Order of two Bloch levels at S in an orthorhombic lattice with space group Pmmn

A particle in the infinite continuum has H = −∇² + V, with

V = −0.8 C₁ + 1.5 C₂ − 0.8 C₃
C₁ = cos z
C₂ = sin y sin z
C₃ = sin x sin y cos z

The coordinates are the phases bᵢ·r of the cell's reciprocal basis, so ∇² = ∂x² + 0.75∂y² + 1.25∂z², with energies in units of ħ²b₁²/2m. Reciprocal vectors G = (h, j, l) have integer entries, and |G|² = h² + 0.75j² + 1.25l².

At Bloch vector k = (1/2, 1/2, 0), sector A is even under (x, y, z) → (x, −y + π, z), and odd under (−x + π, y, z). Sector B is odd under (−x + π, y, z) and (x, −y + π, z). Bound their lowest levels, E_A and E_B, and Δ = E_B − E_A.

Bounds are rounded outwards (lower ones down, upper ones up), and each term in a sum's upper bound is rounded up. Percentages, and bounds on Δ for this V, come from the printed numbers.

Term by term V ≥ −(0.8×1 + 1.5×1 + 0.8×1) = −3.1, and subdividing the cell proves V ≥ v = −2.2.

Sector A has symmetrized waves of kinetic energy 0.4375, 1.6875, 1.6875, …, of which seven are needed.

function | kinetic energy t | mean square
f₁ = cos(x/2 + y/2) − sin(x/2 − y/2) | 0.4375 | 1
f₂ = cos(x/2 + y/2) cos z − sin(x/2 − y/2) cos z | 1.6875 | 1/2
f₃ = cos(x/2 + y/2) sin z − sin(x/2 − y/2) sin z | 1.6875 | 1/2
f₄ = sin(x/2 + 3y/2) sin z − cos(x/2 − 3y/2) sin z | 3.1875 | 1/2
f₅ = sin(x/2 + 3y/2) cos z − cos(x/2 − 3y/2) cos z | 3.1875 | 1/2
f₆ = sin(3x/2 + y/2) cos z + cos(3x/2 − y/2) cos z | 3.6875 | 1/2
f₇ = cos(3x/2 + 3y/2) cos z + sin(3x/2 − 3y/2) cos z | 5.1875 | 1/2

C₁f₁ = f₂
C₂f₁ = (1/2) f₃ + (1/2) f₄
C₃f₁ = −(1/4) f₂ − (1/4) f₅ + (1/4) f₆ − (1/4) f₇
Vf₁ = −0.6 f₂ + 0.75 f₃ + 0.75 f₄ + 0.2 f₅ − 0.2 f₆ + 0.2 f₇

So f₁ has energy θ = 0.4375, and squared couplings (after normalization) w₂ = 0.6²/2 = 0.18, w₃ = 0.75²/2 = 0.28125, w₄ = 0.75²/2 = 0.28125, w₅ = 0.2²/2 = 0.02, w₆ = 0.2²/2 = 0.02 and w₇ = 0.2²/2 = 0.02. W = V − v is nonnegative with mean 2.2 in f₁, so Cauchy–Schwarz gives W ≥ |Wf₁⟩⟨Wf₁|/⟨f₁, Wf₁⟩ (Aronszajn). This rank-one term lifts the lowest level of −∇² + v from −1.7625 to at least E, for any E between that and the next level, −0.5125, at which Σ w/(t + v − E) ≤ 2.2²/(E + 1.7625) − 2.2. At E = −0.72 the left side is 0.46125/0.2075 + 0.30125/1.7075 + 0.02/2.2075 + 0.02/3.7075 ≤ 2.223 + 0.177 + 0.010 + 0.006 = 2.416 and the right is at least 2.442, so E_A ≥ −0.72. V averages 0 in f₃, so f₁ + u f₃ has energy (0.4375 + 0.75 u + 0.84375 u²)/(1 + 0.5 u²), and u = −0.52 gives E_A ≤ 0.25.

Sector B starts at t = 0.4375, 1.6875, 1.6875, …, of which seven are needed.

function | t | mean square
g₁ = sin(x/2 + y/2) − cos(x/2 − y/2) | 0.4375 | 1
g₂ = sin(x/2 + y/2) sin z − cos(x/2 − y/2) sin z | 1.6875 | 1/2
g₃ = sin(x/2 + y/2) cos z − cos(x/2 − y/2) cos z | 1.6875 | 1/2
g₄ = cos(x/2 + 3y/2) cos z − sin(x/2 − 3y/2) cos z | 3.1875 | 1/2
g₅ = cos(x/2 + 3y/2) sin z − sin(x/2 − 3y/2) sin z | 3.1875 | 1/2
g₆ = cos(3x/2 + y/2) cos z + sin(3x/2 − y/2) cos z | 3.6875 | 1/2
g₇ = sin(3x/2 + 3y/2) cos z + cos(3x/2 − 3y/2) cos z | 5.1875 | 1/2

C₁g₁ = g₃
C₂g₁ = −(1/2) g₂ − (1/2) g₅
C₃g₁ = (1/4) g₃ + (1/4) g₄ + (1/4) g₆ − (1/4) g₇
Vg₁ = −0.75 g₂ − g₃ − 0.2 g₄ − 0.75 g₅ − 0.2 g₆ + 0.2 g₇

Here θ = 0.4375, and w₂ = 0.75²/2 = 0.28125, w₃ = 1²/2 = 0.5, w₄ = 0.2²/2 = 0.02, w₅ = 0.75²/2 = 0.28125, w₆ = 0.2²/2 = 0.02 and w₇ = 0.2²/2 = 0.02. Now W has mean 2.2, and E = −0.81 lies between −1.7625 and −0.5125. The sum is 0.78125/0.2975 + 0.30125/1.7975 + 0.02/2.2975 + 0.02/3.7975 ≤ 2.627 + 0.168 + 0.009 + 0.006 = 2.810, against 2.2²/0.9525 − 2.2 ≥ 2.881, so E_B ≥ −0.81. V averages 0 in g₃, so g₁ + u g₃ has energy (0.4375 − u + 0.84375 u²)/(1 + 0.5 u²), and u = 0.64 gives E_B ≤ 0.12.

So far −1.06 ≤ Δ ≤ 0.84, which leaves the order open. Now let P project on a sector's n functions of least kinetic energy, listed above or not. Ritz's upper bound ignores the rest. Schur's lower bound keeps the couplings to them, but lowers V to −2.2 among them. Aronszajn's lowers W = V + 2.2 ≥ 0 to WP(PWP)⁻¹PW, and also bounds the second level, which Temple's inequality needs.

sector | n | Ritz (upper) | Schur | Aronszajn | Temple | (upper − best lower)/splitting | time
A | 1 | 0.44 | −0.91 | −0.72 | no bound | 624% | 5 ms
A | 3 | 0.14 | −0.44 | −0.31 | no bound | 242% | 5 ms
A | 7 | 0.052 | 0.005 | 0.010 | −0.070 | 23% | 5 ms
A | 17 | 0.0337 | 0.0231 | 0.0237 | −0.0132 | 5.4% | 6 ms
A | 38 | 0.02649 | 0.02629 | 0.02629 | 0.02469 | 0.11% | 8 ms
A | 87 | 0.02632633 | 0.02632557 | 0.02632558 | 0.02631350 | 0.00040% | 21 ms
B | 1 | 0.44 | −1.09 | −0.81 | no bound | 673% | 4 ms
B | 3 | −0.02 | −0.51 | −0.39 | no bound | 199% | 5 ms
B | 7 | −0.118 | −0.187 | −0.177 | −0.281 | 32% | 5 ms
B | 17 | −0.149 | −0.164 | −0.163 | −0.202 | 7.5% | 5 ms
B | 38 | −0.15912 | −0.15958 | −0.15956 | −0.16244 | 0.24% | 8 ms
B | 87 | −0.1594973 | −0.1594991 | −0.1594990 | −0.1595210 | 0.00091% | 22 ms

Hence −0.18582533 ≤ Δ ≤ −0.18582288, and B is lower. Among all the levels at this k (uncertified), E_A is shared by bands 3 and 4 and E_B is shared by bands 1 and 2.

First-order perturbation theory gives Δ = 0, missing the splitting. Second order gives 0.4375 − 0.46125/1.25 − 0.30125/2.75 − 0.02/3.25 − 0.02/4.75 ≈ −0.0514 for A, which is provably too low, by about 42% of |Δ|. For B it gives 0.4375 − 0.78125/1.25 − 0.30125/2.75 − 0.02/3.25 − 0.02/4.75 ≈ −0.3074, which is provably too low, by about 80% of |Δ|.

With λV in place of V, the two unrounded second-order sums predict Δ ≈ −0.256 λ².

λ | predicted | certified Δ
−1 | −0.256 | [−0.186, −0.185]
0.25 | −0.0160 | [−0.0156, −0.0155]
0.5 | −0.0640 | [−0.0574, −0.0573]
1 | −0.256 | [−0.186, −0.185]
2 | −1.02 | [−0.509, −0.508]
4 | −4.10 | [−1.19, −1.18]